Chiral Rabi model with a Stark term: which of two sectors lies lower

A doublet (σz = ±1, σ₊ = σ₋† = |↑⟩⟨↓|) couples to untruncated oscillators a and b. In units of a's quantum,
H = a†a + 0.5b†b + σz + 0.5σz a†a + 0.4(aσ₊ + a†σ₋) + 0.4(b†σ₊ + bσ₋).
E₁ is the lowest energy among the states that H connects to |0,1,↓⟩ (no quanta in a, one in b), and E₂ the same for |1,0,↑⟩. Enclose E₂ − E₁.

Bounds are rounded outwards (lower ones down, upper ones up), and pivots are rounded down. Gaps come from the printed numbers.

First sector. aσ₊ annihilates |0,1,↓⟩, and b†σ₊ and a†σ₋ alternately generate |0,1,↓⟩, |0,2,↑⟩, |1,2,↓⟩, |1,3,↑⟩, |2,3,↓⟩, …. In this chain d(n) = ⟨n|H|n⟩ and β(n) = ⟨n−1|H|n⟩², counting sites from 0.
|j,j+1,↓⟩: d(2j) = j + 0.5(j+1) − 1 − 0.5j = j − 0.5, β(2j) = 0.16j.
|j,j+2,↑⟩: d(2j+1) = j + 0.5(j+2) + 1 + 0.5j = 2j + 2, β(2j+1) = 0.16(j+2).
Thus d = −0.5, 2, 0.5, 4, 1.5, 6, 2.5, 8, … and β = 0, 0.32, 0.16, 0.48, 0.32, 0.64, 0.48, 0.8, ….

Second sector. bσ₋ annihilates |1,0,↑⟩, and a†σ₋ and b†σ₊ alternately generate |1,0,↑⟩, |2,0,↓⟩, |2,1,↑⟩, |3,1,↓⟩, |3,2,↑⟩, ….
|j+1,j,↑⟩: d(2j) = (j+1) + 0.5j + 1 + 0.5(j+1) = 2j + 2.5, β(2j) = 0.16j.
|j+2,j,↓⟩: d(2j+1) = (j+2) + 0.5j − 1 − 0.5(j+2) = j, β(2j+1) = 0.16(j+2).
Thus d = 2.5, 0, 4.5, 1, 6.5, 2, 8.5, 3, … and β = 0, 0.32, 0.16, 0.48, 0.32, 0.64, 0.48, 0.8, ….

In the first sector, ψ = (50, −11, 4, −1) has Σψ² = 2638 and Σdψ² = −1250 + 242 + 8 + 4 = −996, and the links subtract 2(550√0.32 + 44√0.16 + 4√0.48) ≥ 662.9, so ⟨H⟩ ≤ (−996 − 662.9)/2638 ≤ −0.628. For any weight q > 0, a link can lower the energy by at most qψ(n)² + (β/q)ψ(n−1)², by a completed square. So H ≥ diag R, with R(n) = d(n) − q(n) − β(n+1)/q(n+1) and q(0) = 0. In the second sector, q(2j) = 1.6j and q(2j+1) = 0.32(j+2) give
R(2j) = 2j + 2.5 − 1.6j − 0.5 = 0.4j + 2,
R(2j+1) = j − 0.32(j+2) − 0.1 = 0.68j − 0.74.
Beyond site 3, R(n) ≥ R(5) = 0.62 ≥ x = −0.16, so there the pivots of H − x, eliminated inwards by p(n) = d(n) − x − β(n+1)/p(n+1), are at least q(n). From q(4) = 3.2, rounding down:
p(3): 1.16 − 0.32/3.2 → 1.06
p(2): 4.66 − 0.48/1.06 → 4.207
p(1): 0.16 − 0.16/4.207 → 0.121
p(0): 2.66 − 0.32/0.121 → 0.015
All are positive, so E₂ ≥ −0.16 > −0.628 ≥ E₁.

Conversely, for E₂, ψ = (4, −20, 2, −1) has Σψ² = 421 and Σdψ² = 40 + 18 + 1 = 59, and the links subtract 2(80√0.32 + 40√0.16 + 2√0.48) ≥ 125.28, so ⟨H⟩ ≤ (59 − 125.28)/421 ≤ −0.157. For E₁, q(2j) = 0.8j and q(2j+1) = 0.8(j+2) give
R(2j) = j − 0.5 − 0.8j − 0.2 = 0.2j − 0.7,
R(2j+1) = 2j + 2 − 0.8(j+2) − 0.2 = 1.2j + 0.2.
Beyond site 3, R(n) ≥ R(4) = −0.3 ≥ x = −0.631, and from q(4) = 1.6:
p(3): 4.631 − 0.32/1.6 → 4.431
p(2): 1.131 − 0.48/4.431 → 1.022
p(1): 2.631 − 0.16/1.022 → 2.474
p(0): 0.131 − 0.32/2.474 → 0.001
Hence 0.468 ≤ E₂ − E₁ ≤ −0.157 + 0.631 = 0.474.

With more digits, and the two gaps' sum relative to the splitting of about 0.471:
last site kept | E₁ | E₂ | both gaps/splitting | decided | time
1 | [−0.6317, −0.6220] | [−0.218, −0.122] | 0.22 | yes | 5 ms
2 | [−0.6302, −0.6286] | [−0.1589, −0.1549] | 0.012 | yes | 5 ms
3 | [−0.629413, −0.629377] | [−0.15843, −0.15809] | 8.0e-4 | yes | 6 ms
4 | [−0.6294064, −0.6294035] | [−0.158256, −0.158242] | 3.6e-5 | yes | 6 ms
So 0.471147 ≤ E₂ − E₁ ≤ 0.471165 from the last row, against 0.5 without the coupling. The last row's upper states have ⟨a†a⟩ ≈ 0.00776, ⟨b†b⟩ ≈ 1.06 and ⟨σz⟩ ≈ −0.901, against ⟨a†a⟩ ≈ 1.96, ⟨b†b⟩ ≈ 0.0118 and ⟨σz⟩ ≈ −0.897 (uncertified).

With the couplings scaled by λ:
λ | E₂ − E₁
0.25 | [0.497, 0.498]
0.5 | [0.491, 0.492]
0.75 | [0.482, 0.483]
1 | [0.471, 0.472]
1.25 | [0.459, 0.460]
1.5 | [0.449, 0.450]
2 | [0.437, 0.438]